48 particles with the screened vortex repulsion K₀(2r) in a periodic 2D cell

48 identical classical particles lie in a periodic cell of area 48, which is a 1 : √3 rectangle. They and their images interact by v(r) = K₀(2r). Enclose e₀, the least value of the energy per particle e.

Bounds, including those on the frustration, are rounded outwards (lower ones down, upper ones up). Gaps come from the printed bounds.

The edges are 5.264, 9.118, and the wave exp(2πik·x) with indices (n₁ n₂) has k² = q/83.138, where q = 3n₁² + n₂². Take Ewald's split v = s + w with s = ∫ exp(−τr²) exp(−1/τ) dτ/(2τ) over τ > π, and let a hat denote the Fourier transform. Then e = b + ½ Σ s(r) + ½ Σ m ŵ(k). The first sum is over a particle's partners and images, averaged over particles, and the second over k ≠ 0, with m = |Σ exp(2πik·x)|²/2304. The constant is b = [ŵ(0) − w(0)]/2 = 0.355735. Both sums are nonnegative, so e₀ ≥ 0.3557.

A Bravais lattice fits if its reciprocal basis has integer indices with determinant ±48. The best found are:
basis | q | first three r (partners) | ½ Σ s | ½ Σ m ŵ | e, at most
(3 8) (3 −8) | 91, 91 | 1.046 (4), 1.14 (2), 1.755 (2) | 0.00709 | 0.00762 | 0.37045
(4 −6) (2 9) | 84, 93 | 1.005 (2), 1.058 (2), 1.186 (2) | 0.007535 | 0.008109 | 0.37138
(5 2) (1 10) | 79, 103 | 0.975 (2), 1.113 (2), 1.161 (2) | 0.007876 | 0.008489 | 0.37210
(5 −1) (3 9) | 76, 108 | 0.956 (2), 1.14 (2), 1.161 (2) | 0.008345 | 0.009013 | 0.37310
None of 304 numerical descents beats the first.

Following Delsarte and Yudin, move a function g(x) = Σ g_k cos(2πk·x)/48 from the first sum to the second. Both stay nonnegative if g lies below s summed over images and g_k ≥ −ŵ(k), and the bound rises by [g₀ − g(0)]/2. Linear programs find g, and Taylor bounds on boxes prove the inequality. Gaps are relative to the 0.0147 between b and the upper bound. Unused waves have g_k = 0, so their ½ Σ m ŵ is dropped, which is listed for the best trial on the same scale. The relaxed (dual) optimum can give an unused wave an impossible m ≤ −0.002, and the first with k² < 5.5 is named.
q up to | waves | lower bound | gap | dropped | violated | seconds
27 | 44 | 0.3565 | 95% | 52% | m(1 5) = −0.32 | 0.2
52 | 102 | 0.36110 | 64% | 52% | m(4 3) = −0.42 | 0.4
93 | 172 | 0.36310 | 50% | 9.5% | m(5 6) = −0.030 | 0.98
183 | 332 | 0.36994 | 3.5% | under 0.1% | m(6 9) = −0.17 | 0.7
279 | 510 | 0.37014 | 2.1% | under 0.1% | m(7 12) = −0.16 | 2.4
417 | 758 | 0.37015 | 2.0% | under 0.1% | m(3 20) = −0.076 | 3.6
So 0.37015 ≤ e₀ ≤ 0.37045.

Some waves of the best certificate, with m averaged over those related by symmetry (uncertified; 0 means zero within the solvers' tolerance):
indices | number | q | k | ŵ | ŵ + g_k | m, relaxed | m, trial
(0 1) | 2 | 1 | 0.110 | 0.983 | 0.985 | 0 | 0
(1 0) | 2 | 3 | 0.190 | 0.752 | 0.753 | 0 | 0
(0 2) | 2 | 4 | 0.219 | 0.666 | 0.666 | 0 | 0
(5 0) | 2 | 75 | 0.950 | 0.00678 | 0.00018 | 0 | 0
(2 8) | 4 | 76 | 0.956 | 0.00645 | 0.00082 | 0 | 0
(3 7) | 4 | 76 | 0.956 | 0.00645 | 0.00079 | 0 | 0
(5 1) | 4 | 76 | 0.956 | 0.00645 | 0.00013 | 0 | 0
(5 2) | 4 | 79 | 0.975 | 0.00556 | 4.7×10⁻⁵ | 0 | 0
(0 9) | 2 | 81 | 0.987 | 0.00504 | 0 | 0.046 | 0
(1 9) | 4 | 84 | 1.005 | 0.00436 | 5.0×10⁻⁵ | 0 | 0
(4 6) | 4 | 84 | 1.005 | 0.00436 | 0 | 0.035 | 0
(5 3) | 4 | 84 | 1.005 | 0.00436 | 0 | 0.052 | 0
(3 8) | 4 | 91 | 1.046 | 0.00311 | 0 | 0.11 | 1
(5 4) | 4 | 91 | 1.046 | 0.00311 | 0 | 0.23 | 0
(2 9) | 4 | 93 | 1.058 | 0.00283 | 0 | 0.11 | 0
(4 7) | 4 | 97 | 1.080 | 0.00234 | 0 | 0.17 | 0
(0 10) | 2 | 100 | 1.097 | 0.00203 | 0 | 0.46 | 0
(5 5) | 4 | 100 | 1.097 | 0.00203 | 0 | 0.34 | 0
(1 10) | 4 | 103 | 1.113 | 0.00176 | 0 | 0.11 | 0
(3 9) | 4 | 108 | 1.140 | 0.00140 | 0.00025 | 0 | 0
(0 16) | 2 | 256 | 1.755 | 2.29×10⁻⁶ | 1.9×10⁻⁵ | 0 | 1
Over all waves, and from unrounded values, the trial's ½ Σ (ŵ + g_k) m is 11% of the gap, with 7% from (0 16), and its pairs' s − g is the rest.

The infinite triangular crystal has e = 0.369938. This cell provably frustrates it, by between 0.00021 and 0.00052 per particle.